Choosing N-representability conditions beyond P, Q and G: 7 electrons in 7 orbitals of the radical CC=C=[C]O with its O–H10 bond stretched to 1.65 Å

The radical C₄H₅O (SMILES CC=C=[C]O, with its heavy atoms numbered from the left), with its O–H10 bond stretched from 0.96 to 1.65 Å. Its heavy atoms lie in the xy plane. Bond lengths in Å: C3–C4 1.22. We keep 7 electrons in 7 atom-centred combinations of ROHF/6-31G orbitals of the doublet, and freeze the other 30. They are 1 = p(O→H10), 2 = s(H10), 3 = pz(C3), 4 = pz(C4), 5 = p(C3), 6 = p(C4), 7 = pz(C2).

H = Σ h_pq E_pq + ½ Σ (pq|rs)(E_pq E_rs − δ_qr E_ps), where E_pq = a_p†a_q + b_p†b_q, and a and b annihilate up and down electrons. Our bounds are for this finite model, defined by these rounded integrals, with h_pq = h_qp, (pq|rs) = (qp|rs) = (rs|pq) and all others zero. Repulsion integrals under 2 were replaced by their mean field. All energies are in millihartree.
h11 = −2292, h22 = −1659, h33 = −2272, h44 = −2330, h55 = −2250, h66 = −2376, h77 = −1601, h12 = −112, h15 = −22, h16 = 122, h25 = −5, h26 = 8, h34 = −162, h37 = −131, h47 = 3, h56 = −163
(11|11) = 846, (11|22) = 346, (11|33) = 209, (11|44) = 362, (11|55) = 201, (11|66) = 348, (11|77) = 134, (22|22) = 694, (22|33) = 150, (22|44) = 212, (22|55) = 149, (22|66) = 213, (22|77) = 110, (33|33) = 639, (33|44) = 354, (33|55) = 572, (33|66) = 348, (33|77) = 318, (44|44) = 623, (44|55) = 343, (44|66) = 567, (44|77) = 191, (55|55) = 639, (55|66) = 356, (55|77) = 314, (66|66) = 645, (66|77) = 195, (77|77) = 567
(12|12) = 8, (14|14) = 3, (16|16) = 3, (34|34) = 7, (35|35) = 34, (37|37) = 4, (46|46) = 33, (56|56) = 6
(11|12) = −24, (11|15) = −6, (11|16) = 11, (11|26) = −5, (11|34) = −23, (11|37) = 3, (11|47) = −4, (11|56) = −10, (22|12) = 2, (22|15) = 2, (22|25) = −5, (22|26) = −6, (22|34) = −5, (22|56) = −2, (33|15) = −5, (33|16) = 6, (33|25) = −2, (33|26) = 3, (33|34) = −5, (33|37) = −8, (33|47) = 4, (33|56) = −10, (44|12) = −4, (44|16) = 5, (44|26) = 2, (44|34) = −6, (44|37) = −7, (44|47) = 11, (44|56) = −9, (55|15) = −6, (55|16) = 6, (55|25) = −3, (55|26) = 3, (55|34) = −5, (55|37) = −7, (55|47) = 5, (55|56) = −10, (66|12) = −3, (66|16) = 4, (66|26) = 2, (66|34) = −6, (66|37) = −6, (66|47) = 10, (66|56) = −10, (77|15) = −2, (77|16) = 2, (77|25) = −2, (77|26) = 3, (77|34) = −5, (77|37) = −7, (77|47) = 12, (77|56) = −8
(12|16) = −2, (13|14) = −2, (34|56) = 4, (35|46) = 5

How cheaply can we bound the energy E of the lowest doublet to within 1.5? The variational 2-RDM (two-electron reduced density matrix) lower bound, or bootstrap, is a semidefinite program. Its unknowns are the one- and two-body moments (expectation values), and it minimizes ⟨H⟩ under conditions that the true state meets. The moments that it finds, the minimizer, need not be those of any state. They can be taken real, and averaged over spin rotations and the changes of orbitals' signs that leave H unchanged. For an open shell, averaging over rotations makes the program smaller but the bound weaker. We start with the sum rules ⟨N⟩ = 7, ⟨E_pq N⟩ = 7⟨E_pq⟩ and ⟨S²⟩ = ¾, and with ⟨O†O⟩ ≥ 0 for every O that removes two electrons (the P condition), adds two (Q) or moves one (G). At each step we try further conditions, going on to larger ones, up to a limit, if none gains much. We shortlist them by their results, and from that list keep the cheapest that meets the target, or else the cheapest that gains at least nine tenths as much as the best.

For orbital 1, say, α1 = a1†a1, β1 = b1†b1, α1′ = 1 − α1, n1 = E11, q1 = n1 − 1, S1 is its spin, and s1 projects on single occupation. A configuration lists the number of electrons in each orbital. The upper bound comes from a trial state, here the lowest doublet eigenvector, at −9686.77. Its main configurations, with their weights rounded down, are 1111111 24.3%, 1111021 7.5%, 2011111 6.8%, 1120111 6.8%, 1111201 5.1%, 1102111 5.0%. Numbers are computed in floating point unless they are called proved. Proved bounds are rounded outwards. Unproved energies and gains can be off by 1 in their last digit, as we round them so that they add up. Working uses the printed numbers, an expectation value given without working uses the unrounded moments, and a 0 may be a small number rounded.

Step 1. P, Q and G give −9705.87, which leaves a gap of 19.10. We show a few of the moments, rounded, in units of 10⁻³. We mostly pick ones that differ a lot from the trial state's, or that a test below depends on.
moment | meaning | trial state | minimizer
s3 | pz(C3) singly occupied | 594 | 614
s4 | pz(C4) singly occupied | 650 | 677
q3q7 | excess electrons in pz(C3) times excess electrons in pz(C2) | −100 | −106
S1·S6 | spin correlation of p(O→H10) and p(C4) | −78 | −116
S3·S7 | spin correlation of pz(C3) and pz(C2) | −161 | −244
E61 | an electron from p(O→H10) to p(C4) | −329 | −352
E73 | an electron from pz(C3) to pz(C2) | 460 | 508
Against the trial state, the minimizer changes the terms of H that move no electrons by −27.7. Among the others, it saves most on moving an electron from pz(C3) to pz(C2) (−14.6), then an electron from p(O→H10) to p(C4) (−7.1).

To find the numbered tests, we scan thousands of simple inequalities at the minimizer, and pick a few that it breaks, favouring short ones with a large estimated gain. For contrast, we sometimes add one that it meets.

(1) X = α3 + α4 + α7 − 1 takes integer values, so X(X − 1) ≥ 0.
⟨½X(X − 1)⟩ = ⟨1 − α3 − α4 − α7 + α3α4 + α3α7 + α4α7⟩ = 1000 − 531 − 452 − 501 + 52 + 158 + 256 = −18, which is impossible. The trial state gives 0.8.

(2) X = −q3 − q4 − q7, or 3 less the electrons in pz(C3), pz(C4) and pz(C2), takes integer values, so X² ≥ X.
⟨X⟩ = ⟨−q3 − q4 − q7⟩ = −62 − (−95) − 3 = 30
⟨X²⟩ = ⟨3 − s3 − s4 − s7 + 2 q3q4 + 2 q3q7 + 2 q4q7⟩ = 3000 − 614 − 677 − 856 + 2(−281) + 2(−106) + 2(−36) = 7
⟨½X(X − 1)⟩ = ½(7) − ½(30) = −11.5, which is impossible. The trial state gives 1.

Erdahl's T1 condition is ⟨O†O + OO†⟩ ≥ 0 for any sum O of products of three annihilators. The three-body terms cancel. T2 is like T1, but for products of a creator followed by two annihilators. Braces limit O to some orbitals. Doublet or quartet limits O to that spin. We can ask that a few orbitals have a positive reduced density matrix, with only the electron numbers and spins that the other orbitals can complete. Its higher moments are new unknowns, shared with any other condition on those orbitals.
A condition's cost is its number of Lagrange multipliers: one for an equation or inequality, and r(r + 1)/2 for each spin block with r rows, which makes 3724 for P, Q and G. Its least eigenvalue is that of its matrix at the current minimizer, in the moments' units, with a row for each distinct product of operators. Its gain is the rise in the bound when we add it and solve again. A density matrix has a row for each allowed state. Higher moments are chosen to make the least eigenvalue as large as possible, even where kept conditions share them.
To search for good orbitals for a type of condition, we estimate the gains of many choices, solve with up to three of the most promising, and list the best. Other candidates may just take the orbitals of a numbered test. In all we solve with 14 conditions, and list 6.
condition | cost | least eigenvalue | gain
(2) for every choice of orbitals | 35 | – | 0.60
(1) for every choice of orbitals | 35 | – | 4.31
T1 on {3,4,7} | 37 | −19 | 4.95
density matrix of {3,4,7} | 105 | −1.6 | 6.32
quartet T1 on {1,3,4,5,6,7} | 210 | −20 | 4.75
T2 on {3,4,7} | 423 | −25 | 4.83
We keep the density matrix of {3,4,7}, and the gap falls to 12.78.

Step 2. The unit is now 10⁻⁴.
moment | meaning | trial state | minimizer
S1·S6 | spin correlation of p(O→H10) and p(C4) | −779 | −1159
S3·S6 | spin correlation of pz(C3) and p(C4) | −202 | −438
S5·S6 | spin correlation of p(C3) and p(C4) | −4099 | −4134
E61 | an electron from p(O→H10) to p(C4) | −3293 | −3529
E12E61 | electrons from s(H10) to p(O→H10) and from p(O→H10) to p(C4) | −2969 | −3409

(3) X = α1 + α5 + α6 − 1 takes integer values, so X(X − 1) ≥ 0.
⟨½X(X − 1)⟩ = ⟨1 − α1 − α5 − α6 + α1α5 + α1α6 + α5α6⟩ = 10000 − 6020 − 4629 − 5233 + 2976 + 2617 + 264 = −25, which is impossible. The trial state gives 9.4.

(4) This tests the amplitude for moving an electron from s(H10) to p(C4) with the T1 operators u = a1a2b2, v = b1a2a6 and w = a2b2a6, writing (u,v) for ⟨u†v + vu†⟩.
(u,u) = ⟨α1α2β2 + α1′α2′β2′⟩ = ⟨1 − α1 − α2 − β2 + α1α2 + α1β2 + α2β2⟩ = 152
(v,v) = ⟨β1α2α6 + β1′α2′α6′⟩ = ⟨1 − β1 − α2 − α6 + β1α2 + β1α6 + α2α6⟩ = 3967
(w,w) = ⟨α2β2α6 + α2′β2′α6′⟩ = ⟨1 − α2 − β2 − α6 + α2β2 + α2α6 + β2α6⟩ = 1211
(u,v) = ⟨−a6†b1†b2a1⟩ = 822
(u,w) = ⟨−a6†a1 + a6†a1α2 + a6†a1β2⟩ = 260
(v,w) = ⟨b2†b1 − b2†b1α2 − b2†b1α6⟩ = 677
For O = 11u − 2v − w, (O,O) = 121(152) + 4(3967) + 1211 − 44(822) − 22(260) + 4(677) = −3709, which is impossible. The trial state gives 1109.

We solve with 13 conditions, and list 8.
condition | cost | least eigenvalue | gain
(4) with any coefficients | 6 | −30 | 0.52
(3) for every choice of orbitals | 35 | – | 0.24
density matrix of {1,5,6} | 105 | −4.2 | 1.19
density matrix of {1,2,6} | 105 | −6.4 | 2.00
(4) for every choice of orbitals | 210 | – | 0.51
T1 on {1,2,5,6} | 220 | −98 | 3.07
quartet T2 on {1,2,5,6} | 300 | −94 | 1.93
density matrices of {1,2,6}, {1,5,6} and {2,5,6} | 315 | −6.4 | 2.81
We keep T1 on {1,2,5,6}, and the gap falls to 9.71.

Step 3.
moment | meaning | trial state | minimizer
S1·S4 | spin correlation of p(O→H10) and pz(C4) | −39 | 180
S1·S7 | spin correlation of p(O→H10) and pz(C2) | −32 | 167
S3·S7 | spin correlation of pz(C3) and pz(C2) | −1615 | −1887
E73 | an electron from pz(C3) to pz(C2) | 4604 | 4775
E63E54 | electrons from pz(C3) to p(C4) and from pz(C4) to p(C3) | 199 | 698

(5) This tests the amplitude for moving two electrons from pz(C3) and pz(C4) to p(C3) and p(C4) with the T1 operators u = a3a4a7 and v = a5a6a7.
(u,u) = ⟨α3α4α7 + α3′α4′α7′⟩ = ⟨1 − α3 − α4 − α7 + α3α4 + α3α7 + α4α7⟩ = 10000 − 5351 − 4581 − 5047 + 555 + 1816 + 2608 = 0
(v,v) = ⟨α5α6α7 + α5′α6′α7′⟩ = ⟨1 − α5 − α6 − α7 + α5α6 + α5α7 + α6α7⟩ = 10000 − 4623 − 5251 − 5047 + 247 + 2203 + 2729 = 258
(u,v) = ⟨a5†a6†a4a3⟩ = −55
For O = 7u + v, (O,O) = 49(0) + 258 + 14(−55) = −512, which is impossible. The trial state gives 552. Mixing in 512/1064 ≈ 48% of the trial state would repair it, so alone it can close at most that much of the gap.

Three sets in braces give the orbitals for each of O's three factors.
We solve with 30 conditions, and list 12. From a long list like this one we also drop some at random, but never the best of all.
condition | cost | least eigenvalue | gain
(5) alone | 1 | – | 0.17
T1 on {1,2,3} | 37 | 147 | 0.00
T1 on {7}{3,5}{4,6} | 46 | −11 | 0.18
density matrix of {1,2,6} | 105 | −0.81 | 0.25
T1 on {4,7}{5,6}{3,4,7} | 157 | −39 | 0.14
quartet T1 on {1,3,4,5,6,7} | 210 | −57 | 0.76
density matrices of {1,2,6}, {1,5,6} and {2,5,6} | 315 | −0.81 | 0.29
density matrices of {1,2,3}, {1,2,5} and {1,2,6} | 315 | −0.87 | 0.37
T2 on {3,4,7}†{2,6}{1,2,5,6} | 786 | −145 | 0.79
density matrix of {1,4,5,6} | 943 | −1.2 | 2.76
T1 on {1,3,4,5,6,7} | 2695 | −112 | 2.66
quartet T2 on {1,2,3,5,6}†{1,4,5,6,7}{3,4,5,6,7} | 2850 | −93 | 1.29
The last addition has cut the gain of the density matrix of {1,2,6} from 2.00 to 0.25. We keep the density matrix of {1,4,5,6}, and the gap falls to 6.95.

Step 4.
moment | meaning | trial state | minimizer
S2·S7 | spin correlation of s(H10) and pz(C2) | 53 | 310
S3·S6 | spin correlation of pz(C3) and p(C4) | −202 | −463
S5·S7 | spin correlation of p(C3) and pz(C2) | −155 | −551
E61 | an electron from p(O→H10) to p(C4) | −3293 | −3398
E73 | an electron from pz(C3) to pz(C2) | 4604 | 4742
Against the trial state, the minimizer changes the terms of H that move no electrons by −11.8. Among the others, it saves most on moving an electron from pz(C3) to pz(C2) (−4.5), then an electron from p(O→H10) to p(C4) (−3.2).

(6) Let T = S3 + S4 + S7, the spin of pz(C3), pz(C4) and pz(C2), and R = S − T. They must couple to spin ½, so T·S = ½(S² + T² − R²) is 0 if T² = 0, and otherwise has these ranges: T² = ¾, −¼ to ¾; T² = 2, −½ to 1; T² = 15/4, −¾ to 5/4. So T² − T·S ≥ 0.
⟨T·R⟩ = ⟨S1·S3 + S2·S3 + S3·S5 + S3·S6 + S1·S4 + S2·S4 + S4·S5 + S4·S6 + S1·S7 + S2·S7 + S5·S7 + S6·S7⟩ = 17 + (−87) + 453 + (−463) + (−41) + 67 + (−375) + 324 + 83 + 310 + (−551) + 250 = −13
With T·S = T² + T·R, ⟨T² − T·S⟩ = ⟨−T·R⟩ = 13, so it holds. The trial state gives 40.

We solve with 10 conditions, and list 6.
condition | cost | least eigenvalue | gain
quartet T1 | 630 | −67 | 0.45
T1 on {3,4,5,6,7} | 875 | −28 | 0.41
T2 on {1,2,5,6} | 2380 | −26 | 0.28
T1 on {1,3,4,5,6,7} | 2695 | −76 | 1.14
all of T1 | 6958 | −302 | 2.19
T2 on {1,2,3,4,5,6,7}†{1,2}{1,2,3,4,7} | 7553 | −359 | 0.53
We keep all of T1, and the gap falls to 4.76.

Step 5.
moment | meaning | trial state | minimizer
S1·S7 | spin correlation of p(O→H10) and pz(C2) | −32 | 60
S5·S7 | spin correlation of p(C3) and pz(C2) | −155 | −357
S6·S7 | spin correlation of p(C4) and pz(C2) | 133 | 306
E61 | an electron from p(O→H10) to p(C4) | −3293 | −3403
E73 | an electron from pz(C3) to pz(C2) | 4604 | 4704

We solve with 6 conditions, and list 4.
condition | cost | least eigenvalue | gain
quartet T1 | 630 | 0 | 0.00
density matrices of {1,2,5,6} and {3,4,5,7} | 1886 | −0.60 | 2.19
T1 on {1,3,4,5,6,7} | 2695 | 0.75 | 0.00
quartet T2 on {1,2,3,4,5,6} | 4095 | −32 | 0.37
We keep the density matrices of {1,2,5,6} and {3,4,5,7}, and the gap falls to 2.57.

Step 6.
moment | meaning | trial state | minimizer
S2·S7 | spin correlation of s(H10) and pz(C2) | 53 | 108
S5·S7 | spin correlation of p(C3) and pz(C2) | −155 | −431
S6·S7 | spin correlation of p(C4) and pz(C2) | 133 | 311
E61 | an electron from p(O→H10) to p(C4) | −3293 | −3339
E73 | an electron from pz(C3) to pz(C2) | 4604 | 4660

T2′ extends T2 by letting each of its two squares add its own single annihilators, on any of the same orbitals, to O.
We solve with 10 conditions, and list 7.
condition | cost | least eigenvalue | gain
density matrices of {1,2,3}, {1,2,4}, {1,2,7} and {1,3,4} | 420 | 0.17 | 0.00
density matrix of {1,2,3,5} | 943 | −0.07 | 0.21
quartet T2 on {1,2,3,4,5,6} | 4095 | −5.2 | 0.02
T2′ on {1,3,4,6,7} | 10455 | −15 | 0.23
T2 on {1,2,3,4,7}†{1,2,3,6,7}{1,2,3,4,6,7} | 18250 | −16 | 0.07
T2′ on {1,2,3,5,6,7} | 30201 | −44 | 0.61
T2′ on {1,2,3,5,6,7}†{1,2,3,5,7}{2,3,4,5,6,7} | 46041 | −52 | 1.34
We keep T2′ on {1,2,3,5,6,7}†{1,2,3,5,7}{2,3,4,5,6,7}, and the gap falls to 1.23.

These six additions cost 56153, and meet the target. Leaving out each addition in turn would lose 0.00, 0.00, 0.43, 0.04, 0.27 and 1.34. So all of T1, the costliest that the target can spare, could now be dropped, which would save 6958 and leave a gap of 1.27. For comparison, P, Q and G would leave 6.02 with all of T1 at a cost of 6958, or 0.97 with all of T2′ at a cost of 74781.

For the member of the multiplet with Sz = S, which S₊ annihilates, instead of the average over rotations, P, Q and G alone would cost 10675 and leave an energy gap of 10.83.

For the conditions that we kept, the Lagrange multipliers write H as a constant plus terms with nonnegative expectation values (a sum-of-squares certificate, too long to print). Rounding them and the trial state, checking in exact arithmetic and rounding the result outwards proves −9688.00 ≤ E ≤ −9686.76.
Evaluating the certificate in the trial state shows where the remaining gap is, rounded so as to add up: 0.01 in P, 0.32 in G, 0.01 in the density matrix of {3,4,7}, 0.10 in the density matrix of {1,4,5,6}, 0.07 in all of T1, 0.12 in the density matrices of {1,2,5,6} and {3,4,5,7} and 0.60 in T2′ on {1,2,3,5,6,7}†{1,2,3,5,7}{2,3,4,5,6,7}. The other conditions have under 0.01 each.